Local energies of the spin-1 Ising J₁–J₂ chain with a field along x and a field along z

Each site n ∈ ℤ has a spin Sₙ of length 1 (ħ = 1), and

H = Σₙ [−SᶻₙSᶻₙ₊₁ + SᶻₙSᶻₙ₊₂ − 1.5 Sˣₙ − 2 Sᶻₙ].

Bound the ground-state energy per site, e, by Barta's inequality with Jastrow functions.

Bounds are rounded outwards (lower ones down, upper ones and ⟨H⟩ up), but a fraction's decimal after ≈ is rounded to the nearest. Gaps come from the printed bounds.

No off-diagonal element in the z basis is positive. The ground state is then nonnegative, so for any ψ > 0, e is an average of the local energy Hψ/ψ per site over configurations, and at least its minimum. For spins of length s and z component m, put ψ = φ Π √binomial(2s, s + m). A step from m to m ± 1 then contributes s ∓ m in place of a square root. In patterns, +, 0 and − are m = 1, 0 and −1.

For φ = 1 the local energy is −3.5 on the repeated pattern +, −1.5 on 0, 0.5 on −, −2 on +0, −17/6 on ++0 and −3 on +++0, and a search of all patterns finds nothing lower than −3.5.

For φ = Πₙ u^(Sᶻₙ) v^((Sᶻₙ)²), lowering Sᶻₙ multiplies φ by u⁻¹ v^(−2Sᶻₙ + 1) (with the values before the move).

pattern | local energy | at u = 2, v = 7/6
+ | −2 − 1.5u⁻¹v⁻¹ | −2.6429
0 | −0.75(u⁻¹v + uv) | −2.1875
− | 2 − 1.5uv⁻¹ | −0.5714
+0 | −0.5 − 0.75u⁻¹v⁻¹ − 0.375(u⁻¹v + uv) | −1.9152
++00 | −1.25 − 0.75u⁻¹v⁻¹ − 0.375(u⁻¹v + uv) | −2.6652
++−− | −1 − 0.75(u⁻¹v⁻¹ + uv⁻¹) | −2.6071

Each piece of the local energy depends on at most three consecutive spins, so a configuration is a path through overlapping words, and the lowest is a cycle. The table shows a few, including the lowest from a search of them all, the pattern ++00, so e ≥ −597/224 ≈ −2.6652.

For φ = Πₙ u^(Sᶻₙ) v^((Sᶻₙ)²) w^(SᶻₙSᶻₙ₊₁), lowering Sᶻₙ multiplies φ by u⁻¹ v^(−2Sᶻₙ + 1) w^(−Sᶻₙ₋₁ − Sᶻₙ₊₁).

pattern | local energy | at u = 23/15, v = 25/24, w = 23/18
+ | −2 − 1.5u⁻¹v⁻¹w⁻² | −2.5752
0 | −0.75(u⁻¹v + uv) | −1.7074
− | 2 − 1.5uv⁻¹w⁻² | 0.6477
+0 | −0.5 − 0.75u⁻¹v⁻¹ − 0.375(u⁻¹vw⁻² + uvw²) | −2.1035
++0 | −4/3 − u⁻¹v⁻¹w⁻¹ − 0.25(u⁻¹vw⁻² + uvw²) | −2.5793
+++0 | −1.5 − 0.375u⁻¹v⁻¹w⁻² − 0.75u⁻¹v⁻¹w⁻¹ − 0.1875(u⁻¹vw⁻² + uvw²) | −2.5783
++00 | −1.25 − 0.75u⁻¹v⁻¹w⁻¹ − 0.375(u⁻¹vw⁻¹ + uvw) | −2.5822
++−− | −1 − 0.75(u⁻¹v⁻¹ + uv⁻¹) | −2.5736

With words of three spins, the search finds no cycle below the pattern ++00, so e ≥ −2.5822.

For φ = Πₙ u^(Sᶻₙ) v^((Sᶻₙ)²) w^(SᶻₙSᶻₙ₊₁) t^(SᶻₙSᶻₙ₊₂), lowering Sᶻₙ multiplies φ by u⁻¹ v^(−2Sᶻₙ + 1) w^(−Sᶻₙ₋₁ − Sᶻₙ₊₁) t^(−Sᶻₙ₋₂ − Sᶻₙ₊₂).

pattern | local energy | at u = 5/2, v = 25/24, w = 21/17, t = 11/13
+ | −2 − 1.5u⁻¹v⁻¹w⁻²t⁻² | −2.5272
0 | −0.75(u⁻¹v + uv) | −2.2656
− | 2 − 1.5uv⁻¹w⁻²t⁻² | −1.2951
+0 | −0.5 − 0.75u⁻¹v⁻¹t⁻² − 0.375(u⁻¹vw⁻² + uvw²) | −2.4948
+− | 2 − 0.75(u⁻¹v⁻¹w²t⁻² + uv⁻¹w²t⁻²) | −2.4501
+++0 | −1.5 − 0.375u⁻¹v⁻¹w⁻² − 0.75u⁻¹v⁻¹w⁻¹t⁻² − 0.1875(u⁻¹vw⁻²t⁻² + uvw²t²) | −2.5250
+++00 | −1.4 − 0.3(u⁻¹v⁻¹w⁻² + u⁻¹vw⁻¹t⁻² + uvwt²) − 0.6u⁻¹v⁻¹w⁻¹t⁻¹ | −2.52822
+++−− | −1.2 − 0.3u⁻¹v⁻¹w⁻²t² − 0.6(u⁻¹v⁻¹ + uv⁻¹t²) | −2.5155

With words of five spins, the search finds no cycle below the pattern +++00, so e ≥ −2.5283.

A matrix-product state of bond dimension 16 gives e ≤ −2.5132. Each row below optimizes one factor for every product of z components of its type. The factors printed above were simplified, so a row of the same type can do better. A gap is the distance to −2.5132 as a fraction of |e| ≈ 2.5132.

products | factors | e ≥ | gap | some lowest patterns | ⟨H⟩ in ψ | time
one site | 2 | −2.652 | 5.5% | +, ++00, ++−− | −2.436 | 0.01 s
pairs, distance ≤ 1 | 3 | −2.579 | 2.6% | +, ++0, ++00 | −2.435 | 0.01 s
pairs, distance ≤ 2 | 4 | −2.526 | 0.51% | +, +−, +++0 | −2.5119 | 0.01 s
pairs, distance ≤ 3 | 5 | −2.525 | 0.47% | +, +−, +++0 | −2.5122 | 0.02 s
pairs, distance ≤ 4 | 6 | −2.5218 | 0.34% | +, +−, ++0 | not computed | 0.1 s
degree ≤ 4, distance ≤ 2 | 14 | −2.5198 | 0.26% | +, +0, +++0 | −2.51296 | 0.06 s
degree ≤ 4, distance ≤ 3 | 27 | −2.5179 | 0.19% | +, 0, +0 | −2.51316 | 0.3 s

So local energies and that state give −2.5179 ≤ e ≤ −2.5132. The lower bound comes from the optimized factors of the row “degree ≤ 4, distance ≤ 3”, by a separate certificate that is not printed. For comparison, locally translation-invariant density matrices on four spins give e ≥ −2.5178 (0.09 s). Altogether, with those density matrices, −2.5178 ≤ e ≤ −2.5132.